Bounds on the magnetization curve of the spin-3/2 Heisenberg antiferromagnet on the simple cubic lattice

Spins 3/2 sit on the infinite simple cubic lattice. Its 3D cell has one site (A), and A(1,0,0) is A shifted by (1,0,0) cells. Each cell's three bonds are equivalent, with J = 1: A–A(1,0,0), A–A(0,1,0), A–A(0,0,1).
H = Σ J Sᵢ·Sⱼ − h Σ Sᶻᵢ counts each bond once, with ħ = 1. Bound the ground-state energy per site e at every h ≥ 0, and the field h* at which all spins become polarized.

Decimal bounds and ranges are rounded outwards (lower ends down, upper ends up). Gaps come from the rounded bounds.

Let c be the mean of ⟨S·S⟩ over the bonds, and m that of ⟨Sᶻ⟩. Then e = 3c − hm. A piece with total spin T has Tᶻ ≤ T, so any rising line under its levels, plotted against T, is an operator inequality in Tᶻ. Averaged over the piece's symmetry copies, it holds for these means in any state. S₁, S₂, … are a piece's spins as listed, and a sum of spins shares its letter with its quantum number.

The bond A–A(1,0,0) has levels −15/4, −11/4, −3/4, 9/4 at T = 0, 1, 2, 3, so c ≥ max[−15/4, 2m − 15/4, 4m − 19/4, 6m − 27/4].
(a) On the square {A, A(1,1,0), A(1,0,0), A(0,1,0)} (opposite corners first), K = S₁+S₂, L = S₃+S₄ and T = K+L give K·L = (1/2)T(T+1) − (1/2)L(L+1) − (1/2)K(K+1). Its lowest level for each T is −12, −11, −9, −6, −2, 3, 9 at T = 0, 1, 2, 3, 4, 5, 6, and Tᶻ averages to 4m. So
  4c ≥ max[−12, 4m − 12, 8m − 13, 12m − 15, 16m − 18, 20m − 22, 24m − 27].
(b) On the six-arm star {A, A(1,0,0), A(−1,0,0), A(0,1,0), A(0,−1,0), A(0,0,1), A(0,0,−1)}, K = S₂+…+S₇ and T = S₁+K give S₁·K = (1/2)T(T+1) − (1/2)K(K+1) − 15/8. Its lowest level for each T is −9/2, −6, −15/2, −9, −21/2, −12, −27/2, −15, −13/2, 3, 27/2 at T = 1/2, 3/2, 5/2, 7/2, 9/2, 11/2, 13/2, 15/2, 17/2, 19/2, 21/2, and Tᶻ averages to 7m. So
  6c ≥ max[−15, (119/2)m − 315/4, (133/2)m − 349/4, (147/2)m − 387/4].

Minimizing e under these, with c ≤ 9/4 and |m| ≤ 3/2, gives a broken line:
h | optimal c | optimal m | e ≥
0 to 6 | −5/2 | 3/8 | −15/2 − (3/8)h
6 to 9 | −9/4 | 1/2 | −27/4 − (1/2)h
9 to 12 | −3/2 | 3/4 | −9/2 − (3/4)h
12 to 15 | −1/2 | 1 | −3/2 − h
15 to 18 | 3/4 | 5/4 | 9/4 − (5/4)h
above 18 | 9/4 | 3/2 | 27/4 − (3/2)h
As e is concave in h, and its slope is at least −3/2, only the corners need proof, each by a positive combination of the inequalities. For example:
  h = 0: e = 3c ≥ −15/2
  h = 12: e = 3(c − 4m) ≥ −27/2
  h = 18: e = 3(c − 6m) ≥ −81/4

Trial states give upper bounds. In the cone state the spins have an azimuth advancing by 180°, 180° and 180° per cell along the axes, and one polar angle θ. So e ≤ −(27/4) sin²θ + (27/4) cos²θ − (3/2)h cos θ, which is least at cos θ = (1/18)h, up to 1.
State 1 has all spins up: c = 9/4 and m = 3/2, so e ≤ 27/4 − (3/2)h.

The pieces are added one at a time below. Gaps are relative to 6.750, the size of the trial energy at h = 0. The last column is what the inequalities allow once e is at most the trial energy, before that is rounded.
h | e ≥ from bonds | with (a) | with (b) | e ≤ | gap | m over its saturated value
0 | −11.250 | −9.000 | −7.500 | −6.750 (cone) | 11% | ≤ 0.34
5 | −11.250 | −9.500 | −9.375 | −7.791 (cone) | 23% | 0.03 to 0.55
10 | −13.250 | −12.000 | −12.000 | −10.916 (cone) | 16% | 0.22 to 0.75
15 | −17.250 | −16.500 | −16.500 | −16.125 (cone) | 5.6% | 0.58 to 0.92

Above h = 18 the lower bound equals the polarized state's energy, so h* ≤ 18. The cone is lower than that state up to h = 18. So h* = 18 exactly.